Raising a lower bound with batches of operators: 10 electrons in 7 orbitals of formaldonitrone

Formaldonitrone (CH₃NO, SMILES C=[NH+][O-]). It lies in the xy plane. Bond lengths in Å: C–N 1.29; N–O 1.24. We keep 10 electrons in 7 localized RHF/def2-SVP orbitals, and freeze the other 14. Filled in the mean field: 1 = σ(C–N), 2 = s(O), 3 = πz(C–N), 4 = p(O), 5 = pz(O). Empty: 6 = πz*(C–N–O), 7 = σ*(C–N).

Let a_p and b_p remove an up and a down electron from orbital p, and E_pq = a_p†a_q + b_p†b_q. Then H = Σ h_pq E_pq + ½ Σ (pq|rs) (E_pq E_rs − δ_qr E_ps) is defined by these rounded integrals, with h_pq = h_qp and (pq|rs) = (qp|rs) = (rs|pq). Any others are set to zero. That can drop small repulsion integrals, apart from their mean field, which we add to h. With that and the rounding, this H is only a model of the active space. Energies are in millihartree.
h11 = −4881, h22 = −5346, h33 = −3881, h44 = −4980, h55 = −4818, h66 = −3739, h77 = −3351, h12 = 43, h14 = −85, h17 = 394, h24 = −30, h27 = 46, h35 = −340, h36 = 520, h47 = −93, h56 = −493
(11|11) = 847, (11|22) = 278, (11|33) = 578, (11|44) = 318, (11|55) = 336, (11|66) = 530, (11|77) = 728, (22|22) = 842, (22|33) = 267, (22|44) = 719, (22|55) = 657, (22|66) = 345, (22|77) = 272, (33|33) = 509, (33|44) = 300, (33|55) = 324, (33|66) = 482, (33|77) = 541, (44|44) = 753, (44|55) = 630, (44|66) = 362, (44|77) = 308, (55|55) = 647, (55|66) = 387, (55|77) = 327, (66|66) = 494, (66|77) = 524, (77|77) = 694
(13|13) = 71, (14|14) = 4, (16|16) = 23, (17|17) = 160, (24|24) = 124, (25|25) = 106, (26|26) = 25, (27|27) = 4, (35|35) = 24, (36|36) = 139, (37|37) = 31, (45|45) = 32, (46|46) = 6, (47|47) = 8, (56|56) = 92, (57|57) = 5, (67|67) = 37
(11|12) = −4, (11|14) = −21, (11|17) = −68, (11|24) = 10, (11|27) = 9, (11|35) = 11, (11|36) = −60, (11|47) = −29, (11|56) = −76, (22|14) = 11, (22|17) = −38, (22|27) = −20, (22|35) = 30, (22|36) = −55, (22|47) = 47, (22|56) = 177, (33|12) = −4, (33|14) = −8, (33|17) = −39, (33|24) = 5, (33|27) = 5, (33|35) = 13, (33|36) = −50, (33|47) = −20, (33|56) = −67, (44|12) = −4, (44|14) = 15, (44|17) = −45, (44|27) = −14, (44|35) = 38, (44|36) = −62, (44|47) = 43, (44|56) = 145, (55|12) = −4, (55|14) = 12, (55|17) = −41, (55|27) = −12, (55|35) = 37, (55|36) = −59, (55|47) = 29, (55|56) = 140, (66|14) = −5, (66|17) = −30, (66|24) = 4, (66|35) = 11, (66|36) = −37, (66|47) = −12, (66|56) = −37, (77|14) = −18, (77|17) = −30, (77|24) = 6, (77|27) = 7, (77|36) = −26, (77|47) = −29, (77|56) = −79
(12|17) = 4, (12|36) = 4, (13|16) = −13, (13|25) = 5, (13|26) = 7, (13|57) = −14, (13|67) = 46, (14|17) = −10, (14|35) = 5, (14|36) = −9, (14|56) = 7, (15|16) = −6, (15|37) = −8, (16|37) = 26, (16|67) = −5, (17|35) = −42, (17|36) = 114, (17|47) = −7, (17|56) = −10, (24|27) = 16, (24|36) = 5, (25|26) = 50, (27|56) = −7, (35|36) = −54, (35|56) = 11, (36|47) = −4, (36|56) = −14, (45|46) = 13, (45|67) = 4, (47|56) = 22, (57|67) = −11

E₀ is the lowest energy of this finite-basis H for 10 electrons with total spin 0. ⟨H⟩ is linear in the moments γ_pq = ⟨E_pq⟩ and Γ(pq|rs) = ⟨E_pq E_rs⟩ − δ_qr γ_ps, the spin-free one- and two-electron reduced density matrices (RDMs). As H is real, we can take the state to be real, with γ_pq = γ_qp and Γ(pq|rs) = Γ(rs|pq) = Γ(qp|sr). Minimizing ⟨H⟩ over all values of the moments that meet a chosen set of necessary conditions is a semidefinite program, and gives a lower bound (the variational 2-RDM method, or bootstrap).

Our operators are the excitations E_pq, the triplet excitations M_pq = √6 b_p†a_q, the singlet pairs S_pq = b_q a_p + b_p a_q, the triplet pairs T_pq = √6 a_q a_p, the hole pairs S† and T†, and c_p = √2 a_p and c†. The square roots only clear fractions. Averaging a state over all directions of its spin leaves γ and Γ unchanged, so we always do so, for trial states too. Then γ and Γ determine the averages of our operators' products, through ⟨a_p†a_q⟩ = γ_pq/2, ⟨a_p†b_r†b_s a_q⟩ = [2Γ(pq|rs) + Γ(ps|rq)]/6 and ⟨a_p†a_r†a_s a_q⟩ = [Γ(pq|rs) − Γ(ps|rq)]/6, and the same with a and b exchanged.

The N-representability conditions that we impose are:
- Sum rules, two for the number of electrons and one for the total spin: Σ γ_pp = 10, Σ_r Γ(pq|rr) = 9γ_pq and Σ_r Γ(pr|rq) = −3γ_pq.
- The square O†O has ⟨O†O⟩ ≥ 0 for every real combination O of the operators in a chosen basis, so that their moment matrix ⟨A†B⟩ is positive semidefinite. It has a block for each type of operator, and the constant 1 counts as type E. Complete blocks give the P (S, T), Q (S†, T†) and G (E, M) conditions.

For a cubic operator O, the three-body terms cancel in the anticommutator {O†, O} = O†O + OO†, which we take as its square. So ⟨{O†, O}⟩ ≥ 0 is one more condition on the same moments (Erdahl). Cubic operators in the basis get blocks of their own, with entries ⟨{A†, B}⟩. The blocks Ec and Ma hold the products E_pq c_r (spin 1/2) and M_pq a_r (spin 3/2), and if complete they give the T2 condition. Sc and Ta hold S_pq c_r (spin 1/2) and T_pq a_r (spin 3/2), and give T1. Not all are independent, as S_pq c_r + S_qr c_p + S_rp c_q = 0.

This H is small enough to diagonalize, so we do that first. To make a trial state, we take the main kets of the exact lowest state, and optimize and round their amplitudes. This trial state, which we don't normalize, gives an upper bound. In its kets, pq creates the singlet pair a_p†b_q† + a_q†b_p†, and pp creates a_p†b_p†.
ψ = 1000|11 22 33 44 55⟩ − 162|11 22 44 55 66⟩ − 103|11 22 33 44 66⟩ − 61|11 22 35 44 66⟩ − 54|22 33 44 55 77⟩ − 29|17 22 36 44 55⟩ − 22|11 22 33 44 56⟩ + 22|13 22 44 55 67⟩ − 16|11 22 44 55 77⟩ + 15|22 44 55 66 77⟩ − 13|11 22 33 47 56⟩ − 9|22 33 44 55 66⟩ − 7|11 33 44 55 66⟩ − 6|11 22 33 47 66⟩ − 6|17 22 35 44 66⟩ + 6|22 33 44 66 77⟩ + 5|22 35 44 66 77⟩ − 4|11 22 36 44 55⟩ − 4|14 22 33 55 77⟩ − 4|15 22 33 44 67⟩ − 3|11 22 33 55 77⟩ + 3|11 22 36 47 55⟩ + 3|11 27 33 44 56⟩ + 3|17 22 33 44 55⟩ − 2|11 22 33 47 55⟩ − 2|11 22 34 55 67⟩ − 2|11 22 35 47 66⟩ + 2|11 22 44 66 77⟩ + 2|11 22 47 55 66⟩ + 2|11 27 33 44 55⟩ + 2|14 22 55 66 77⟩ + 2|17 22 33 44 56⟩ + 2|22 33 44 56 77⟩ + 2|22 36 44 55 77⟩ − |11 22 33 56 77⟩ + |11 27 33 44 66⟩ + |14 22 35 66 77⟩ − |17 22 33 44 66⟩
Its energy is U ≈ −27370.863, and its correlation energy, counted from its first ket, is 63. The orbitals hold 1.99, 2.00, 1.93, 2.00, 1.97, 0.09 and 0.02 electrons. By the gap we mean U minus the lower bound, and by a gain or loss a rise or fall of the lower bound. We also use E₀ to judge our progress and decide when to stop.

We start with every linear and quadratic operator in the basis. The bound is then −27372.573.

For a large molecule, one solve for each operator is too slow, so here we add batches of up to 9. A candidate is an operator or small group that would give its block a negative eigenvalue at the minimizer, and its square is that of the lowest eigenvector. In each round we shortlist up to 80 candidates, by cheap estimates that use ψ. Choices are made before rounding, and ties or very near ties are broken arbitrarily. Gains, losses and computed bounds follow from the rounded gaps, so a very small gain or loss shows as zero. Moments, matrix entries, weights and other diagnostics are each rounded from unrounded values, so they can disagree in the last digits, or show as zero when small. Numbers are computed in floating point unless they are called proved. Proved bounds are rounded outwards, and the windows between them come from the printed numbers, as do percentages. By the minimizer we mean the optimal moments, taken near their analytic centre if they aren't unique.

If a square averages to −v at the minimizer, forcing it up to zero should raise the bound by about kv²/2, where k is its stiffness. A new operator often gains more than that, since it allows other squares too. One extra solve gives the stiffness of every square: 1/k = gᵀ(∇²Φ)⁻¹g, where g is the gradient of that average with respect to the independent moments, and Φ = −μ Σ log det is the interior-point solver's barrier, summed over the blocks and scalar inequalities, at the central path's point with μ = gap/200.

Candidates can overlap, if they push the minimizer the same way. With C_ij = g_iᵀ(∇²Φ)⁻¹g_j, the overlap of two is C_ij/√(C_ii C_jj), and a batch's joint estimate is the maximum of w·v − wᵀCw/2 over weights w ≥ 0. We fill batches in several ways: by violation per operator, by estimate per operator, by whatever adds most to the joint estimate per operator, and by estimate within each of the two most promising blocks, if that gives a full batch that is new. To offset the factors √6, we divide the violations in blocks Ma and Ta by 1.5 before comparing them. We then solve again for each batch and keep the best. The gains of single candidates and pairs are shown only for comparison, and the pairs are mostly those with the lowest and highest overlaps.

The dual solution is a certificate: it writes ⟨H⟩ as the bound plus nonnegative terms, such as weighted squares. A term's slack is its value in ψ, so the slacks add up to the gap and show where the bound, or ψ, falls short. In a tight certificate, an operator's square can therefore have a large weight only if the operator nearly annihilates ψ. A certificate's split into squares isn't unique, so squares that we quote in different places can come from different splits.

Round 1. The gap is 1.710.
The candidates in any of the batches:
add | lowest eigenvector of the enlarged matrix | eigenvalue −v | eigenvector's square in ψ | k | kv²/2 | gain
E16c3 | E16c3 | −0.0025 | 0.0020 | 6800 | 0.021 | 0.018
E37c1 | E37c1 | −0.0031 | 0.0018 | 18000 | 0.086 | 0.069
E61c7 | E61c7 | −0.0041 | 0.0025 | 7700 | 0.065 | 0.053
M33a6, M35a6, M76a7 | 0.7 M33a6 + 0.7 M76a7 − 0.3 M35a6 | −0.0073 | 0.0017 | 3000 | 0.080 | 0.065
M33a6, M55a6, M76a7 | 0.6 M76a7 + 0.6 M33a6 + 0.5 M55a6 | −0.0069 | 0.0014 | 6700 | 0.16 | 0.165
M61a7 | M61a7 | −0.0034 | 0.0032 | 6900 | 0.040 | 0.039
S37c1 | S37c1 | −0.0034 | 0.0021 | 6400 | 0.037 | 0.033
S37c6 | S37c6 | −0.0019 | 0.0016 | 5700 | 0.010 | 0.009
S77c1 | S77c1 | −0.0015 | 0.0028 | 14000 | 0.016 | 0.018
Some pairs of them:
one | other | overlap | gain from both
E16c3 | M61a7 | −0.18 | 0.082
M33a6, M35a6, M76a7 | S37c1 | 0.93 | 0.065
S37c1 | S37c6 | 0.83 | 0.033
The batches:
filled by | candidates | sum of estimates | joint estimate | gain
most violated | E61c7; S37c1; E37c1; E16c3; M61a7; S37c6; M33a6, M35a6, M76a7 | 0.339 | 0.12 | 0.098
highest estimates | E37c1; E61c7; M33a6, M55a6, M76a7; M61a7; S37c1; E16c3; S77c1 | 0.425 | 0.16 | 0.168
best joint estimate | E37c1; M33a6, M55a6, M76a7; S77c1; E16c3; E61c7; M61a7; S37c1 | 0.425 | 0.16 | 0.168
We keep E16c3, E37c1, E61c7, M33a6, M55a6, M61a7, M76a7, S37c1 and S77c1. Since E16c3 puts an electron into the nearly full σ(C–N), and its adjoint puts an electron into the nearly full πz(C–N), both nearly annihilate ψ, and its square averages to only 0.0020 there.

Round 2. The gap is 1.542.
Terms with most slack, taking at most one from each block: the square of E36 + 0.91 E17 + 0.25 E63 + 0.2 + … with weight 193 has 0.41; the square of T17† + 0.48 T36† + … with weight 158 has 0.20.
The candidates in any of the batches:
add | eigenvector | −v | in ψ | k | kv²/2 | gain
E11c6, E16c1, E17c3 | 0.8 E37c1 + 0.6 E16c1 + 0.3 E11c6 + 0.08 E17c3 + … | −0.0014 | 0.0011 | 72000 | 0.071 | 0.112
E11c7, E17c1, E66c7, E67c6 | E16c3 − 0.2 E67c6 + 0.2 E17c1 − 0.09 E66c7 + … | −0.0016 | 0.00086 | 39000 | 0.050 | 0.046
E13c5 | E16c3 − 0.08 E13c5 | −0.00024 | 0.0018 | 29000 | 0.001 | 0.002
E73c1 | E37c1 − 0.03 E61c7 + 0.021 E73c1 | −0.00087 | 0.00089 | 34000 | 0.013 | 0.019
M11a3 | 0.9 M61a7 − 0.5 M11a3 + 0.1 M33a6 + 0.09 M55a6 + … | −0.0027 | 0.0013 | 8800 | 0.032 | 0.050
M11a7, M66a7 | 0.8 M11a7 − 0.6 M66a7 | −0.00035 | 0.0018 | 9800 | 0.001 | 0.001
M13a7 | 0.7 M55a6 + 0.7 M33a6 + 0.3 M76a7 − 0.05 M13a7 + … | −0.00019 | 0.00038 | 120000 | 0.002 | 0.010
M31a7 | 0.9 M31a7 − 0.4 M76a7 − 0.1 M55a6 − 0.1 M33a6 + … | −0.0034 | 0.00094 | 12000 | 0.069 | 0.083
M73a7 | 0.9 M61a7 − 0.3 M73a7 + 0.2 M55a6 + 0.2 M33a6 + … | −0.0014 | 0.0014 | 11000 | 0.011 | 0.023
S11c4 | S77c1 + 0.005 S11c4 | −0.00022 | 0.0027 | 16000 | <0.001 | 0.001
S33c1 | S77c1 + 0.021 S33c1 | −0.0034 | 0.0010 | 15000 | 0.087 | 0.086
S35c1 | S77c1 + 0.008 S35c1 | −0.00027 | 0.0031 | 15000 | 0.001 | 0.002
S36c7 | 0.9 S77c1 − 0.4 S36c7 | −0.0041 | 0.00075 | 7800 | 0.066 | 0.079
S37c6 | 0.8 S77c1 + 0.6 S37c6 | −0.0022 | 0.0018 | 15000 | 0.036 | 0.051
S56c1 | S77c1 − 0.04 S56c1 | −0.00021 | 0.0030 | 16000 | <0.001 | 0.001
S66c1 | S77c1 − 0.06 S66c1 | −0.0013 | 0.0013 | 13000 | 0.011 | 0.014
S67c3 | S77c1 + 0.3 S67c3 | −0.0021 | 0.00062 | 16000 | 0.035 | 0.043
S77c4 | S77c1 − 0.08 S77c4 | −0.00021 | 0.0027 | 17000 | <0.001 | 0.001
Some pairs of them:
one | other | overlap | gain from both
M11a3 | M73a7 | 0.96 | 0.073
M11a7, M66a7 | M73a7 | −0.52 | 0.032
S11c4 | S56c1 | 0.94 | 0.003
S11c4 | S77c4 | 0.98 | 0.001
The batches:
filled by | candidates | sum of estimates | joint estimate | gain
most violated | S36c7; S33c1; M31a7; S37c6; S67c3; M11a3; S66c1; M73a7; E73c1 | 0.360 | 0.13 | 0.201
highest estimates | S33c1; M31a7; S36c7; S67c3; S37c6; M11a3; E11c6, E16c1, E17c3 | 0.396 | 0.14 | 0.161
best joint estimate | S33c1; M31a7; E73c1; M11a7, M66a7; M13a7; S36c7; S67c3; S37c6 | 0.309 | 0.17 | 0.235
block Ec only | E11c6, E16c1, E17c3; E73c1; E11c7, E17c1, E66c7, E67c6; E13c5 | 0.135 | 0.10 | 0.207
block Sc only | S33c1; S36c7; S67c3; S37c6; S66c1; S35c1; S11c4; S77c4; S56c1 | 0.236 | 0.092 | 0.163
We keep E73c1, M11a7, M13a7, M31a7, M66a7, S33c1, S36c7, S37c6 and S67c3. To see why E37c1 and E73c1 go together, note that E37c1|11 22 44 55 77⟩ = E73c1|11 22 33 44 55⟩. These kets have amplitudes −16 and 1000 in ψ, so they cancel in E37c1 + 0.016 E73c1. Its square averages to 0.00079 in ψ, against 0.0018 for E37c1 alone. The new certificate has E73c1 in the square of E37c1 − 0.03 E61c7 + 0.019 E73c1, with weight 67, and its cross terms with E73c1 supply 5.1 of the coefficient 31 of Γ(37|37) in ⟨H⟩.

Round 3. The gap is 1.307.
Slack in each block or other part of the certificate, leaving out any that rounds to zero: E 0.73, M 0.06, S 0.05, S† 0.17, T† 0.10, Ec 0.05, Ma 0.12, Sc 0.03.
The candidates in any of the batches:
add | eigenvector | −v | in ψ | k | kv²/2 | gain
E31c7 | E37c1 − 0.2 E31c7 + 0.03 E61c7 + … | −0.00055 | 0.00076 | 170000 | 0.026 | 0.034
E34c1 | E37c1 + 0.022 E34c1 + … | −0.000060 | 0.00086 | 350000 | 0.001 | 0.003
E34c7 | E37c1 + 0.1 E34c7 + … | −0.00018 | 0.00088 | 290000 | 0.005 | 0.010
E51c7 | E37c1 − 0.1 E61c7 − 0.1 E51c7 + … | −0.00015 | 0.00084 | 350000 | 0.004 | 0.009
E57c1 | E37c1 − 0.1 E57c1 + … | −0.00014 | 0.00075 | 270000 | 0.003 | 0.007
E61c1 | E37c1 − 0.01 E61c1 + … | −0.00019 | 0.00075 | 430000 | 0.008 | 0.013
E61c4 | E37c1 − 0.04 E61c7 − 0.004 E61c4 + … | −0.000047 | 0.00087 | 470000 | 0.001 | 0.003
E64c1 | E37c1 − 0.04 E61c7 + 0.007 E64c1 + … | −0.00018 | 0.0010 | 210000 | 0.003 | 0.008
E67c7 | E37c1 + 0.04 E67c7 + … | −0.00013 | 0.00076 | 440000 | 0.004 | 0.009
M11a6 | 0.8 M31a7 − 0.3 M55a6 − 0.3 M33a6 − 0.3 M11a6 + … | −0.00039 | 0.00040 | 130000 | 0.010 | 0.030
M31a5, M51a6, M53a7, M55a7 | 0.8 M11a7 − 0.5 M66a7 − 0.3 M55a7 − 0.1 M53a7 + … | −0.0014 | 0.00062 | 45000 | 0.044 | 0.057
M33a7, M51a6 | 0.9 M11a7 − 0.3 M66a7 + 0.1 M33a7 + 0.08 M51a6 | −0.00072 | 0.0011 | 87000 | 0.023 | 0.029
M44a6 | 0.7 M31a7 − 0.5 M76a7 + 0.4 M44a6 − 0.3 M33a6 + … | −0.00047 | 0.00042 | 120000 | 0.013 | 0.027
M45a7 | 0.7 M31a7 − 0.5 M76a7 − 0.4 M33a6 − 0.07 M45a7 + … | −0.00034 | 0.00079 | 210000 | 0.012 | 0.018
M53a7, M55a7 | 0.8 M11a7 − 0.5 M66a7 − 0.3 M55a7 − 0.1 M53a7 | −0.0010 | 0.00062 | 54000 | 0.027 | 0.038
M54a6 | 0.8 M11a7 − 0.5 M66a7 + 0.08 M54a6 | −0.00046 | 0.0014 | 130000 | 0.014 | 0.017
M56a7 | 0.8 M11a7 − 0.6 M66a7 − 0.014 M56a7 | −0.0010 | 0.00092 | 76000 | 0.038 | 0.036
M71a3 | 0.9 M31a7 − 0.3 M33a6 − 0.3 M55a6 − 0.018 M71a3 + … | −0.0010 | 0.00039 | 61000 | 0.031 | 0.073
S34c5 | 0.6 S37c6 + 0.6 S77c1 − 0.3 S36c7 + 0.013 S34c5 + … | −0.00048 | 0.00079 | 44000 | 0.005 | 0.016
S66c1 | 0.9 S77c1 + 0.3 S37c6 − 0.3 S36c7 + 0.06 S66c1 + … | −0.00040 | 0.0011 | 84000 | 0.007 | 0.013
Some pairs of them:
one | other | overlap | gain from both
E34c7 | E64c1 | 0.91 | 0.010
E61c1 | E67c7 | 0.97 | 0.017
E67c7 | M44a6 | −0.04 | 0.036
M71a3 | S34c5 | −0.24 | 0.081
The batches:
filled by | candidates | sum of estimates | joint estimate | gain
most violated | M71a3; M56a7; E31c7; S34c5; S66c1; M53a7, M55a7; M44a6; M54a6 | 0.161 | 0.13 | 0.173
highest estimates | M56a7; M71a3; E31c7; M54a6; M44a6; M53a7, M55a7; M45a7; M11a6 | 0.171 | 0.13 | 0.165
best joint estimate | M56a7; E31c7; M71a3; M44a6; M31a5, M51a6, M53a7, M55a7; S34c5 | 0.157 | 0.15 | 0.162
block Ma only | M56a7; M71a3; M54a6; M44a6; M53a7, M55a7; M45a7; M33a7, M51a6 | 0.158 | 0.079 | 0.146
block Ec only | E31c7; E61c1; E34c7; E51c7; E67c7; E64c1; E57c1; E34c1; E61c4 | 0.055 | 0.026 | 0.066
We keep E31c7, M44a6, M53a7, M54a6, M55a7, M56a7, M71a3, S34c5 and S66c1. Since E31c7 takes an electron from the nearly empty σ*(C–N), and its adjoint puts an electron into the nearly full σ(C–N), both nearly annihilate ψ, and its square averages to only 0.022 there. The new certificate has E31c7 in the square of E37c1 − 0.14 E31c7 + …, with weight 63, and its cross terms with E31c7 supply 18 of the coefficient 71 of Γ(13|31) in ⟨H⟩.

Round 4. The gap is 1.134.
The candidates in any of the batches:
add | eigenvector | −v | in ψ | k | kv²/2 | gain
E51c7 | E37c1 − 0.2 E31c7 − 0.2 E51c7 − 0.06 E61c7 + … | −0.00021 | 0.00066 | 330000 | 0.007 | 0.012
E64c1 | E37c1 − 0.1 E31c7 + 0.007 E64c1 + … | −0.00021 | 0.00084 | 180000 | 0.004 | 0.009
M31a5 | 0.8 M11a7 − 0.6 M66a7 − 0.2 M55a7 + 0.03 M31a5 + … | −0.00013 | 0.00054 | 230000 | 0.002 | 0.005
M31a6, M33a7, M51a6 | 0.7 M11a7 − 0.6 M66a7 + 0.2 M33a7 + 0.2 M31a6 + … | −0.00070 | 0.0014 | 60000 | 0.015 | 0.028
M35a7 | 0.8 M11a7 − 0.6 M66a7 − 0.1 M35a7 − 0.1 M53a7 + … | −0.00032 | 0.00057 | 110000 | 0.006 | 0.011
M51a4, M73a7 | 0.9 M61a7 − 0.2 M31a7 − 0.2 M73a7 + 0.2 M76a7 + … | −0.00053 | 0.00053 | 21000 | 0.003 | 0.005
M61a5 | 0.8 M11a7 − 0.6 M66a7 − 0.2 M55a7 + 0.006 M61a5 + … | −0.00019 | 0.00045 | 170000 | 0.003 | 0.007
M65a7 | 0.8 M11a7 − 0.6 M66a7 − 0.09 M55a7 + 0.06 M65a7 + … | −0.00014 | 0.00062 | 160000 | 0.002 | 0.005
M71a5 | 0.6 M33a6 + 0.6 M55a6 + 0.4 M31a7 − 0.006 M71a5 + … | −0.00018 | 0.00020 | 270000 | 0.004 | 0.014
M71a7 | 0.8 M11a7 − 0.6 M66a7 − 0.2 M71a7 − 0.09 M55a7 + … | −0.00022 | 0.00063 | 76000 | 0.002 | 0.005
S11c4 | 0.9 S77c1 + 0.3 S37c6 − 0.3 S36c7 + 0.005 S11c4 + … | −0.00020 | 0.00063 | 140000 | 0.003 | 0.005
S13c6, S15c6, S56c1, S57c3 | 0.6 S77c1 − 0.5 S37c6 + 0.4 S67c3 − 0.3 S57c3 + … | −0.0015 | 0.0018 | 13000 | 0.015 | 0.031
S13c6, S15c6, S57c3 | 0.7 S37c6 − 0.4 S67c3 − 0.4 S77c1 − 0.2 S36c7 + … | −0.0012 | 0.0016 | 13000 | 0.009 | 0.021
S15c6 | 0.8 S37c6 − 0.4 S67c3 − 0.4 S36c7 − 0.09 S15c6 + … | −0.00047 | 0.0013 | 15000 | 0.002 | 0.003
S16c5 | 0.7 S77c1 + 0.5 S37c6 − 0.4 S36c7 + 0.05 S16c5 + … | −0.00030 | 0.0010 | 97000 | 0.004 | 0.009
S33c7 | 0.8 S77c1 + 0.5 S37c6 − 0.4 S36c7 − 0.03 S33c7 + … | −0.00014 | 0.00086 | 140000 | 0.001 | 0.004
S35c7 | 0.6 S77c1 + 0.6 S37c6 − 0.4 S36c7 + 0.09 S35c7 + … | −0.00032 | 0.0011 | 60000 | 0.003 | 0.008
S35c7, S36c1, S56c1 | 0.9 S77c1 − 0.3 S36c7 + 0.2 S35c7 − 0.2 S56c1 + … | −0.0012 | 0.0020 | 6100 | 0.004 | 0.016
S35c7, S55c1 | 0.8 S77c1 + 0.4 S37c6 − 0.4 S36c7 + 0.1 S66c1 + … | −0.00074 | 0.0014 | 48000 | 0.013 | 0.019
S55c1 | 0.9 S77c1 − 0.3 S36c7 + 0.3 S37c6 + 0.012 S55c1 + … | −0.00046 | 0.0012 | 62000 | 0.007 | 0.011
S57c3 | 0.7 S77c1 + 0.6 S37c6 − 0.4 S36c7 − 0.1 S57c3 + … | −0.00023 | 0.00091 | 89000 | 0.002 | 0.006
S77c4 | 0.9 S77c1 + 0.4 S37c6 − 0.3 S36c7 − 0.07 S77c4 + … | −0.00016 | 0.00064 | 120000 | 0.002 | 0.004
Some pairs of them:
one | other | overlap | gain from both
M35a7 | M61a5 | 0.90 | 0.011
M51a4, M73a7 | M65a7 | −0.14 | 0.010
M51a4, M73a7 | S15c6 | −0.27 | 0.010
S35c7 | S57c3 | 0.91 | 0.008
The batches:
filled by | candidates | sum of estimates | joint estimate | gain
most violated | S15c6; S55c1; S35c7, S36c1, S56c1; S16c5; S57c3; E51c7; M35a7 | 0.032 | 0.022 | 0.058
highest estimates | E51c7; S55c1; M35a7; M31a6, M33a7, M51a6; M71a5; S16c5; E64c1 | 0.047 | 0.031 | 0.070
best joint estimate | E51c7; S35c7, S55c1; S13c6, S15c6, S56c1, S57c3; M51a4, M73a7 | 0.038 | 0.037 | 0.058
block Sc only | S55c1; S16c5; S13c6, S15c6, S57c3; S35c7; S11c4; S77c4; S33c7 | 0.029 | 0.020 | 0.059
block Ma only | M35a7; M31a6, M33a7, M51a6; M71a5; M61a5; M31a5; M71a7; M65a7 | 0.034 | 0.019 | 0.062
We keep E51c7, E64c1, M31a6, M33a7, M35a7, M51a6, M71a5, S16c5 and S55c1.

Round 5. The gap is 1.064.
Terms with most slack: the square of E17 + 0.74 E36 + 0.21 E63 + 0.35 + … with weight 247 has 0.30.
The candidates in any of the batches:
add | eigenvector | −v | in ψ | k | kv²/2 | gain
M15a7 | 0.7 M31a7 − 0.5 M33a6 − 0.4 M55a6 + 0.06 M15a7 + … | −0.00010 | 0.00025 | 230000 | 0.001 | 0.009
M31a3, M31a5, M36a7, M63a7 | 0.7 M31a3 − 0.4 M63a7 − 0.3 M31a5 − 0.3 M53a7 + … | −0.0020 | 0.0016 | 17000 | 0.034 | 0.075
M61a3 | 0.7 M66a7 − 0.5 M31a6 − 0.3 M33a7 + 0.04 M61a3 + … | −0.00060 | 0.0025 | 44000 | 0.008 | 0.015
M61a6 | 0.6 M11a7 − 0.6 M66a7 + 0.2 M33a7 + 0.2 M61a6 + … | −0.00055 | 0.0015 | 35000 | 0.005 | 0.014
M63a7 | 0.6 M11a7 − 0.6 M66a7 + 0.3 M33a7 − 0.06 M63a7 + … | −0.00041 | 0.0013 | 84000 | 0.007 | 0.018
M65a7 | 0.6 M11a7 − 0.6 M66a7 + 0.3 M33a7 + 0.1 M65a7 + … | −0.00045 | 0.0017 | 53000 | 0.005 | 0.014
M71a4 | 0.9 M11a7 + 0.3 M33a7 − 0.3 M66a7 + 0.005 M71a4 + … | −0.00014 | 0.00053 | 580000 | 0.006 | 0.012
M71a7 | 0.6 M11a7 − 0.6 M66a7 − 0.3 M71a7 + 0.3 M33a7 + … | −0.00047 | 0.0017 | 25000 | 0.003 | 0.010
S11c4 | 0.8 S77c1 + 0.4 S37c6 − 0.3 S36c7 + 0.005 S11c4 + … | −0.00019 | 0.00093 | 220000 | 0.004 | 0.007
S13c6, S56c1, S57c3 | 0.7 S37c6 − 0.4 S67c3 − 0.4 S77c1 − 0.2 S36c7 + … | −0.0014 | 0.0016 | 13000 | 0.013 | 0.026
S15c6 | 0.8 S37c6 − 0.4 S67c3 − 0.4 S36c7 − 0.09 S15c6 + … | −0.00044 | 0.0013 | 19000 | 0.002 | 0.004
S16c3 | 0.7 S77c1 + 0.5 S37c6 − 0.4 S36c7 − 0.1 S16c3 + … | −0.00024 | 0.0012 | 74000 | 0.002 | 0.006
S33c7 | 0.7 S77c1 + 0.6 S37c6 − 0.4 S36c7 − 0.03 S33c7 + … | −0.00022 | 0.0012 | 130000 | 0.003 | 0.009
S35c1 | 0.6 S77c1 − 0.5 S36c7 + 0.5 S66c1 − 0.05 S35c1 + … | −0.0018 | 0.0020 | 14000 | 0.023 | 0.030
S35c7 | 0.7 S37c6 + 0.5 S77c1 − 0.4 S36c7 + 0.1 S35c7 + … | −0.00048 | 0.0014 | 55000 | 0.006 | 0.016
S56c7 | 0.7 S77c1 + 0.4 S37c6 − 0.4 S36c7 + 0.2 S56c7 + … | −0.00050 | 0.0016 | 38000 | 0.005 | 0.013
Some pairs of them:
one | other | overlap | gain from both
M15a7 | S33c7 | −0.15 | 0.018
M61a6 | M71a7 | 0.92 | 0.014
M63a7 | M71a7 | 0.22 | 0.021
S33c7 | S35c7 | 0.78 | 0.017
The batches:
filled by | candidates | sum of estimates | joint estimate | gain
most violated | S35c1; S56c7; S35c7; S13c6, S56c1, S57c3; S15c6; M61a3; M61a6 | 0.062 | 0.048 | 0.123
highest estimates | S35c1; M31a3, M31a5, M36a7, M63a7; M61a3; S35c7; M71a4; M65a7 | 0.082 | 0.070 | 0.171
best joint estimate | S35c1; M63a7; S13c6, S56c1, S57c3; S11c4; M71a4; M15a7; M61a3 | 0.062 | 0.065 | 0.165
block Sc only | S35c1; S35c7; S56c7; S13c6, S56c1, S57c3; S11c4; S33c7; S16c3 | 0.056 | 0.048 | 0.132
block Ma only | M31a3, M31a5, M36a7, M63a7; M61a3; M71a4; M65a7; M61a6; M71a7 | 0.061 | 0.047 | 0.180
We keep M31a3, M31a5, M36a7, M61a3, M61a6, M63a7, M65a7, M71a4 and M71a7.

Round 6. The gap is 0.884.
Slack by part: E 0.36, M 0.03, S 0.04, S† 0.17, T† 0.07, Ec 0.04, Ma 0.14, Sc 0.03.
The candidates in any of the batches:
add | eigenvector | −v | in ψ | k | kv²/2 | gain
E13c7 | E37c1 − 0.2 E31c7 − 0.09 E51c7 + 0.03 E13c7 + … | −0.00010 | 0.00059 | 970000 | 0.005 | 0.006
E76c7 | E37c1 − 0.2 E31c7 − 0.1 E51c7 − 0.06 E76c7 + … | −0.000095 | 0.00058 | 990000 | 0.004 | 0.006
M13a6 | 0.8 M13a6 + 0.3 M63a7 + 0.3 M61a6 − 0.2 M33a7 + … | −0.00045 | 0.00093 | 21000 | 0.002 | 0.007
M13a6, M15a6 | 0.8 M13a6 + 0.3 M63a7 + 0.3 M61a6 + 0.2 M53a7 + … | −0.00090 | 0.00057 | 24000 | 0.010 | 0.034
M15a6 | 0.4 M35a7 + 0.4 M61a6 + 0.4 M53a7 − 0.1 M15a6 + … | −0.00022 | 0.00090 | 220000 | 0.005 | 0.008
M15a6, M41a7 | 0.5 M35a7 + 0.4 M53a7 + 0.4 M41a7 + 0.3 M63a7 + … | −0.00064 | 0.00080 | 18000 | 0.004 | 0.020
M31a4 | M31a7 − 0.1 M61a7 − 0.1 M76a7 + 0.03 M31a4 + … | −0.00010 | 0.00041 | 260000 | 0.001 | 0.003
M33a4 | 0.6 M63a7 − 0.5 M31a3 + 0.4 M61a6 − 0.1 M33a4 + … | −0.00057 | 0.00093 | 160000 | 0.026 | 0.033
M34a7 | M31a7 − 0.1 M34a7 − 0.05 M76a7 + 0.04 M13a7 + … | −0.00020 | 0.00026 | 230000 | 0.005 | 0.010
M51a5 | 0.6 M31a3 + 0.5 M61a6 + 0.4 M51a5 − 0.2 M71a7 + … | −0.00025 | 0.00034 | 120000 | 0.004 | 0.009
M53a4, M64a6 | 0.7 M63a7 + 0.5 M61a6 − 0.4 M31a3 − 0.2 M31a6 + … | −0.00062 | 0.00094 | 180000 | 0.035 | 0.035
M54a7 | 0.9 M31a7 + 0.4 M54a7 − 0.08 M33a6 − 0.07 M55a6 + … | −0.00031 | 0.00021 | 92000 | 0.004 | 0.009
M61a4 | M31a7 − 0.06 M76a7 + 0.04 M13a7 + 0.007 M61a4 + … | −0.00028 | 0.00029 | 270000 | 0.011 | 0.016
M61a5 | 0.7 M31a6 + 0.5 M33a7 − 0.5 M66a7 + 0.05 M61a5 + … | −0.0011 | 0.00064 | 140000 | 0.085 | 0.071
M73a5 | 0.5 M35a7 + 0.4 M53a7 + 0.4 M61a6 + 0.009 M73a5 + … | −0.00030 | 0.00086 | 210000 | 0.009 | 0.015
S13c5 | 0.8 S37c6 − 0.6 S67c3 − 0.2 S36c7 − 0.013 S13c5 + … | −0.00026 | 0.0010 | 43000 | 0.001 | 0.004
S15c3 | 0.8 S37c6 − 0.4 S67c3 − 0.4 S36c7 + 0.009 S15c3 + … | −0.00024 | 0.00093 | 77000 | 0.002 | 0.008
S15c6 | 0.8 S37c6 − 0.5 S67c3 − 0.3 S36c7 − 0.07 S15c6 + … | −0.00028 | 0.0011 | 43000 | 0.002 | 0.004
S35c1 | 0.8 S77c1 − 0.4 S36c7 + 0.3 S66c1 − 0.03 S35c1 + … | −0.00056 | 0.0012 | 27000 | 0.004 | 0.007
S35c7 | 0.7 S37c6 + 0.5 S77c1 − 0.4 S36c7 + 0.08 S35c7 + … | −0.00031 | 0.0010 | 85000 | 0.004 | 0.010
S56c1 | 0.8 S37c6 − 0.5 S67c3 − 0.3 S36c7 + 0.07 S56c1 + … | −0.00028 | 0.0011 | 44000 | 0.002 | 0.004
S56c7 | 0.8 S77c1 + 0.4 S37c6 − 0.4 S36c7 + 0.2 S56c7 + … | −0.00025 | 0.0011 | 54000 | 0.002 | 0.004
S57c3 | 0.7 S37c6 + 0.5 S77c1 − 0.4 S36c7 − 0.1 S57c3 + … | −0.00038 | 0.0010 | 80000 | 0.006 | 0.012
S57c6 | 0.8 S37c6 − 0.4 S67c3 − 0.4 S36c7 − 0.2 S57c6 + … | −0.00025 | 0.00076 | 56000 | 0.002 | 0.006
Some pairs of them:
one | other | overlap | gain from both
E13c7 | E76c7 | 0.98 | 0.006
M15a6, M41a7 | M31a4 | −0.31 | 0.029
M15a6, M41a7 | M34a7 | 0.03 | 0.033
S15c6 | S56c1 | 1.00 | 0.004
The batches:
filled by | candidates | sum of estimates | joint estimate | gain
most violated | M61a5; S35c1; S57c3; M33a4; S35c7; M13a6, M15a6; S15c6; S56c1 | 0.139 | 0.10 | 0.114
highest estimates | M61a5; M33a4; M53a4, M64a6; M61a4; M73a5; S57c3; M15a6; E13c7 | 0.182 | 0.10 | 0.118
best joint estimate | M61a5; M13a6; E76c7; M61a4; S57c3; M15a6, M41a7; M31a4; M51a5 | 0.117 | 0.11 | 0.152
block Ma only | M61a5; M33a4; M53a4, M64a6; M61a4; M73a5; M15a6; M34a7; M54a7 | 0.180 | 0.087 | 0.102
block Sc only | S57c3; S35c7; S35c1; S15c3; S56c1; S15c6; S56c7; S57c6; S13c5 | 0.025 | 0.009 | 0.046
We keep E76c7, M13a6, M15a6, M31a4, M41a7, M51a5, M61a4, M61a5 and S57c3. The new certificate has E76c7 in the square of E37c1 − 0.16 E31c7 − 0.1 E51c7 − 0.07 E76c7 + …, with weight 91, and its cross terms with E76c7 supply 16 of the coefficient 92 of Γ(13|76) in ⟨H⟩.

Round 7. The gap is 0.732.
Terms with most slack: the square of E17 + 0.33 E36 + 0.14 E63 + 0.11 + … with weight 588 has 0.21; the square of S13† + 0.08 S67† − 0.06 S16† − 0.04 S15† + … with weight 329 has 0.08.
The candidates in any of the batches:
add | eigenvector | −v | in ψ | k | kv²/2 | gain
E17c3 | E37c1 − 0.2 E31c7 − 0.1 E76c7 + 0.04 E17c3 + … | −0.00020 | 0.00037 | 1100000 | 0.022 | 0.019
E17c5 | E37c1 − 0.2 E31c7 − 0.1 E51c7 − 0.021 E17c5 + … | −0.000039 | 0.00049 | 1900000 | 0.001 | 0.003
E31c1 | E37c1 − 0.2 E31c7 − 0.1 E51c7 − 0.03 E31c1 + … | −0.000042 | 0.00050 | 1600000 | 0.001 | 0.003
E34c1 | E37c1 − 0.2 E31c7 − 0.1 E51c7 + 0.018 E34c1 + … | −0.000037 | 0.00053 | 1000000 | 0.001 | 0.002
E34c7 | E37c1 − 0.1 E31c7 − 0.1 E51c7 + 0.09 E34c7 + … | −0.000033 | 0.00051 | 1200000 | 0.001 | 0.002
E51c1 | E37c1 − 0.2 E31c7 − 0.1 E51c7 + 0.05 E51c1 + … | −0.000086 | 0.00051 | 1300000 | 0.005 | 0.007
E57c1 | E37c1 − 0.1 E31c7 − 0.09 E57c1 − 0.06 E76c7 + … | −0.000047 | 0.00049 | 900000 | 0.001 | 0.003
E73c7 | E37c1 − 0.2 E31c7 − 0.1 E51c7 − 0.05 E73c7 + … | −0.000041 | 0.00055 | 1300000 | 0.001 | 0.003
E77c6 | E37c1 − 0.2 E31c7 − 0.1 E76c7 − 0.05 E77c6 + … | −0.000086 | 0.00046 | 1700000 | 0.006 | 0.008
M11a3, M51a4 | 0.7 M61a7 + 0.6 M31a7 − 0.3 M11a3 + 0.1 M51a4 + … | −0.0010 | 0.00032 | 23000 | 0.012 | 0.015
M13a5 | 0.8 M13a6 + 0.3 M31a6 − 0.2 M31a3 + 0.1 M13a5 + … | −0.00042 | 0.00031 | 120000 | 0.011 | 0.020
M14a7 | 0.5 M14a7 − 0.5 M66a7 − 0.4 M13a6 + 0.4 M11a7 + … | −0.00046 | 0.00081 | 50000 | 0.005 | 0.010
M15a7 | 0.8 M31a7 − 0.4 M33a6 − 0.4 M55a6 + 0.07 M15a7 + … | −0.00013 | 0.00020 | 760000 | 0.006 | 0.008
M33a4 | 0.5 M31a6 − 0.5 M11a7 − 0.3 M63a7 + 0.07 M33a4 + … | −0.00010 | 0.00036 | 290000 | 0.001 | 0.005
M34a6 | 0.4 M53a7 + 0.4 M51a6 − 0.4 M31a6 + 0.07 M34a6 + … | −0.00021 | 0.00036 | 250000 | 0.006 | 0.011
M43a6 | 0.5 M43a6 − 0.5 M13a6 + 0.4 M41a7 + 0.4 M11a7 + … | −0.00057 | 0.00066 | 40000 | 0.006 | 0.014
M51a7 | 0.9 M31a7 − 0.3 M51a7 − 0.2 M61a7 − 0.1 M44a6 + … | −0.00036 | 0.00026 | 140000 | 0.009 | 0.019
M53a6 | 0.9 M31a7 − 0.2 M55a6 + 0.2 M53a6 − 0.1 M61a7 + … | −0.00014 | 0.00016 | 580000 | 0.006 | 0.009
M63a4 | 0.5 M53a7 + 0.4 M51a6 − 0.3 M31a6 − 0.009 M63a4 + … | −0.00021 | 0.00034 | 260000 | 0.006 | 0.011
M64a5 | 0.5 M53a7 + 0.4 M51a6 − 0.4 M31a6 + 0.015 M64a5 + … | −0.00023 | 0.00029 | 290000 | 0.008 | 0.013
M75a6 | 0.8 M13a6 + 0.4 M31a6 − 0.2 M66a7 + 0.05 M75a6 + … | −0.00036 | 0.00039 | 150000 | 0.010 | 0.022
S34c6 | 0.7 S37c6 + 0.4 S77c1 − 0.4 S36c7 − 0.07 S34c6 + … | −0.00029 | 0.00081 | 77000 | 0.003 | 0.004
S35c1 | 0.7 S77c1 + 0.5 S37c6 − 0.5 S36c7 − 0.024 S35c1 + … | −0.00027 | 0.00091 | 60000 | 0.002 | 0.003
Some pairs of them:
one | other | overlap | gain from both
E17c5 | E77c6 | 0.97 | 0.011
M15a7 | M64a5 | 0.01 | 0.021
M34a6 | M63a4 | 0.97 | 0.015
M51a7 | S34c6 | −0.24 | 0.029
The batches:
filled by | candidates | sum of estimates | joint estimate | gain
most violated | M43a6; M11a3, M51a4; M14a7; S34c6; M13a5; S35c1; M51a7; M75a6 | 0.058 | 0.043 | 0.090
highest estimates | E17c3; M13a5; M75a6; M51a7; M64a5; M15a7; M43a6; E77c6; M53a6 | 0.084 | 0.053 | 0.084
best joint estimate | E17c3; M13a5; M14a7; M64a5; M51a7; M11a3, M51a4; M33a4; M75a6 | 0.078 | 0.067 | 0.111
block Ma only | M13a5; M75a6; M51a7; M64a5; M15a7; M43a6; M53a6; M63a4; M34a6 | 0.068 | 0.032 | 0.071
block Ec only | E17c3; E77c6; E51c1; E17c5; E31c1; E73c7; E57c1; E34c1; E34c7 | 0.039 | 0.022 | 0.045
We keep E17c3, M11a3, M13a5, M14a7, M33a4, M51a4, M51a7, M64a5 and M75a6.

Round 8. The gap is 0.621.
Slack by part: E 0.25, M 0.02, S 0.02, S† 0.15, T† 0.02, Ec 0.03, Ma 0.13.
The candidates in any of the batches:
add | eigenvector | −v | in ψ | k | kv²/2 | gain
E11c6, E22c6, E56c3 | E37c1 − 0.2 E31c7 − 0.1 E76c7 − 0.08 E51c7 + … | −0.000070 | 0.00032 | 2100000 | 0.005 | 0.006
E13c7 | E37c1 − 0.2 E31c7 − 0.08 E51c7 + 0.04 E13c7 + … | −0.000042 | 0.00032 | 1900000 | 0.002 | 0.003
E31c1 | E37c1 − 0.2 E31c7 − 0.1 E76c7 − 0.03 E31c1 + … | −0.000043 | 0.00035 | 1800000 | 0.002 | 0.003
E34c7 | E37c1 − 0.1 E31c7 − 0.1 E76c7 + 0.09 E34c7 + … | −0.000032 | 0.00035 | 1600000 | 0.001 | 0.002
E51c1 | E37c1 − 0.2 E31c7 − 0.1 E76c7 + 0.05 E51c1 + … | −0.000074 | 0.00035 | 1500000 | 0.004 | 0.006
E57c1 | E37c1 − 0.2 E31c7 − 0.1 E76c7 − 0.08 E57c1 + … | −0.000037 | 0.00033 | 1100000 | 0.001 | 0.002
E77c6 | E37c1 − 0.2 E31c7 − 0.1 E76c7 − 0.04 E77c6 + … | −0.000050 | 0.00033 | 2100000 | 0.003 | 0.004
M43a5, M73a6 | 0.8 M43a5 + 0.2 M66a7 − 0.2 M31a6 + 0.2 M73a6 + … | −0.00048 | 0.00030 | 34000 | 0.004 | 0.009
M43a6 | 0.4 M43a6 + 0.4 M41a7 − 0.4 M13a6 + 0.3 M31a3 + … | −0.00023 | 0.00039 | 87000 | 0.002 | 0.004
M45a6 | 0.6 M45a6 − 0.6 M13a6 − 0.2 M53a7 + 0.2 M15a6 + … | −0.00030 | 0.00032 | 89000 | 0.004 | 0.008
M51a3 | 0.6 M13a6 + 0.4 M31a3 + 0.4 M31a6 + 0.2 M51a3 + … | −0.00020 | 0.00041 | 160000 | 0.003 | 0.006
M53a4 | 0.7 M31a3 + 0.4 M51a5 + 0.4 M61a6 + 0.06 M53a4 + … | −0.000073 | 0.00029 | 510000 | 0.001 | 0.005
M54a7 | 0.7 M31a7 − 0.6 M54a7 + 0.3 M61a7 − 0.2 M51a7 + … | −0.00026 | 0.00029 | 71000 | 0.002 | 0.006
M64a7 | 0.8 M61a7 − 0.3 M11a3 + 0.3 M31a7 − 0.1 M64a7 + … | −0.00016 | 0.00025 | 140000 | 0.002 | 0.004
M73a5 | 0.7 M11a7 − 0.3 M53a7 − 0.3 M35a7 − 0.016 M73a5 + … | −0.000076 | 0.00027 | 300000 | 0.001 | 0.002
S34c6 | 0.8 S37c6 − 0.4 S67c3 − 0.4 S36c7 − 0.06 S34c6 + … | −0.00011 | 0.00079 | 89000 | 0.001 | 0.001
S35c1 | 0.7 S77c1 + 0.5 S37c6 − 0.5 S36c7 − 0.03 S35c1 + … | −0.00015 | 0.00093 | 51000 | 0.001 | 0.001
S46c3, S56c4, S57c6 | 0.8 S37c6 − 0.4 S67c3 − 0.4 S36c7 − 0.1 S57c6 + … | −0.00023 | 0.00060 | 94000 | 0.002 | 0.004
Some pairs of them:
one | other | overlap | gain from both
E11c6, E22c6, E56c3 | E77c6 | 0.98 | 0.006
E13c7 | E77c6 | 0.91 | 0.005
E57c1 | S34c6 | −0.03 | 0.003
M64a7 | S34c6 | −0.22 | 0.005
The batches:
filled by | candidates | sum of estimates | joint estimate | gain
most violated | M45a6; M54a7; M43a5, M73a6; M43a6; S35c1; M51a3; S34c6; M64a7 | 0.019 | 0.012 | 0.039
highest estimates | E51c1; M45a6; M51a3; E77c6; M54a7; M43a6; M43a5, M73a6; M64a7 | 0.024 | 0.015 | 0.042
best joint estimate | E51c1; M45a6; M51a3; M43a5, M73a6; M43a6; S46c3, S56c4, S57c6 | 0.019 | 0.017 | 0.040
block Ma only | M45a6; M51a3; M54a7; M43a6; M43a5, M73a6; M64a7; M53a4; M73a5 | 0.019 | 0.012 | 0.039
block Ec only | E51c1; E77c6; E13c7; E11c6, E22c6, E56c3; E31c1; E34c7; E57c1 | 0.018 | 0.005 | 0.017
We keep E51c1, E77c6, M43a5, M43a6, M45a6, M51a3, M54a7, M64a7 and M73a6.

With 72 operators added, the bound is −27371.442 and the gap is 0.579. We stop here to keep the program small.

To judge what completing one block would gain, we can add up kv²/2 over the negative eigenvectors that it would have at the last minimizer:
block | lowest eigenvalue | Σ kv²/2 | gain
Ma | −0.00062 | 0.072 | 0.095
Sc | −0.0011 | 0.033 | 0.043
Ta | 0.0002 | 0 | 0.000
Completing every cubic block would leave a gap of 0.081.

Call an orbital full if it holds over 1.5 electrons in ψ, empty if under 0.5, and otherwise half-full. This is what the bound loses when a whole class of operators is taken out of the basis, leaving aside the constant and any linear operators:
block | takes electrons from | puts them into | operators | loss
Ec | empty, full | full | 5 | 0.024
Ec | full, full | full | 1 | 0.004
Ec | empty, full | empty | 1 | 0.000
Ec | full, full | empty | 2 | 0.020
Ec | empty, empty | empty | 2 | 0.016
Ma | full, full | full | 10 | 0.062
Ma | empty, full | full | 21 | 0.408
Ma | empty, empty | full | 2 | 0.057
Ma | full, full | empty | 7 | 0.141
Ma | empty, full | empty | 8 | 0.083
Ma | empty, empty | empty | 2 | 0.028
Sc | empty, full, full | – | 3 | 0.000
Sc | full, full, full | – | 3 | 0.000
Sc | empty, empty, full | – | 5 | 0.000

The sum-of-squares certificate for the conditions that we chose, rounded to rational numbers and verified in exact arithmetic, proves E₀ ≥ −27371.443. These are some of its main squares:
weight | operator | slack
601 | E17 + 0.32 E36 + 0.14 E63 + 0.08 E71 + … | 0.20
244 | S36c7 + S37c6 + S67c3 | 0
77 | M11a7 − 0.39 M13a6 − 0.31 M31a6 − 0.18 M45a6 + … | 0.02
51 | M31a3 + 0.52 M51a5 + 0.43 M61a6 + 0.25 M14a7 + … | 0.02
41 | M31a6 − 0.74 M66a7 + 0.71 M33a7 − 0.39 M63a7 + … | 0.04
15 | M41a7 + 0.8 M35a7 + 0.66 M43a6 + 0.61 M53a7 + … | 0.02
Note that E17|17 22 36 44 55⟩ = 2 E63|11 22 33 44 55⟩ and E17|13 22 44 55 67⟩ = −E63|11 22 33 44 55⟩. In ψ, |17 22 36 44 55⟩, |13 22 44 55 67⟩ and |11 22 33 44 55⟩ have amplitudes −29, 22 and 1000, so they cancel in E17 + 0.08 E63. Its square averages to 0.0063 in ψ, against 0.019 for E17 alone.

With the trial state, we have proved −27371.443 ≤ E₀ ≤ −27370.863, a window of 0.580, or 0.92% of ψ's correlation energy. Our earlier diagonalization gave E₀ ≈ −27370.905, so the lower bound is off by 0.538 and the upper by 0.042.